Extinction rate of a population with infection, pair annihilation and death by crowding

Each site of an infinite chain is empty (0) or holds a particle (1). Strings of adjacent sites change as follows:
1 → 0 at rate 1
10 → 11 and 01 → 11 at rate 0.5 each
11 → 00 at rate 1
111 → 101 at rate 2
Bound the gap α above the empty state: the supremum of the rates at which the mean particle number decays exponentially from every finite start.

Bounds are rounded outwards (lower ones down, upper ones up). The percentage width comes from the printed bounds.

Let [w] count the occurrences of a pattern w, with * for any site, and let a prime denote the expected rate of change. Empty sites can be eliminated, as in [10] = [1] − [11]. Then
[1]′ = −3[11] − 2[111]
[11]′ = [1] − 4[11] + [1*1] − 7[111]
[111]′ = [11] + [1*1] − 9[111] + 0.5[1*11] + 0.5[11*1] − 7[1111]

Lower bounds. These equations need not close. It is enough to find a combination F, at least a multiple of the particle number, with F′ ≤ −γF in every finite configuration; then α ≥ γ.
- F = [1] has F′ = −3[11] − 2[111]. On the configurations 1, 11, 101, 111, 1001, 1011, 1101, 1111, −F′/F is 0, 1.50, 0, 2.67, 0, 1.00, 1.00, 3.25. In general −F′ = 3[11] + 2[111] ≥ 0, which does not show decay.
- F = 50[1] − 26[11] = 24[1] + 26[01] has F′ = −26[1] − 46[11] − 26[1*1] + 82[111]. On the configurations 1, 11, 101, 111, 1001, 1011, 1101, 1111, −F′/F is 0.52, 1.32, 0.78, 1.16, 0.52, 1.21, 1.21, 1.07. In general −F′ − 0.52F = 3.52[11] + 56[011] + 26[101] ≥ 0, so α ≥ 0.52.
- F = 5[1] − 4[11] + 2[111] = 3[1] + 2[010] has F′ = −4[1] + 3[11] − 2[1*1] + [1*11] + [11*1] − 14[1111]. On the configurations 1, 11, 101, 111, 1001, 1011, 1101, 1111, −F′/F is 0.80, 0.83, 1.00, 0.89, 0.80, 0.91, 0.91, 1.92. In general −F′ − 0.8F = 0.2[11] + 0.4[111] + [0101] + [1010] + 12[1111] ≥ 0, so α ≥ 0.8.

Upper bounds. Ending the process once its particles span more than 3 sites only speeds the decay. The shapes 1, 11, 101, 111 then have the generator G = [[−2,1,0,0], [2,−4,0,1], [2,0,−4,1], [2,2,3,−8]]. The vector f = (4, 4, 4, 4) has −Gf = (4, 4, 4, 4) ≤ 1.00f, so α ≤ 1.00. Widths 2, 4, 6, 9, 12 with f optimized give 1.27, 0.912, 0.8626, 0.85378, 0.853221 (the last in 4 s).

An F with F′ ≥ −γF likewise gives α ≤ γ. Linear programs over the patterns up to each length, verified in integers, give:
length | α ≥ | α ≤ | seconds
1 | none | 5.00 | 0.2
2 | 0.527 | 1.65 | 0.2
3 | 0.815 | 1.14 | 0.2
4 | 0.8453 | 0.917 | 0.2
5 | 0.85264 | 0.875 | 0.3
6 | 0.85311 | 0.8609 | 0.6
8 | 0.853170 | 0.8543 | 11

So 0.853170 ≤ α ≤ 0.853221, a width of 0.0060% of the upper bound. Of the lengths tried, 2 is the first to prove exponential extinction.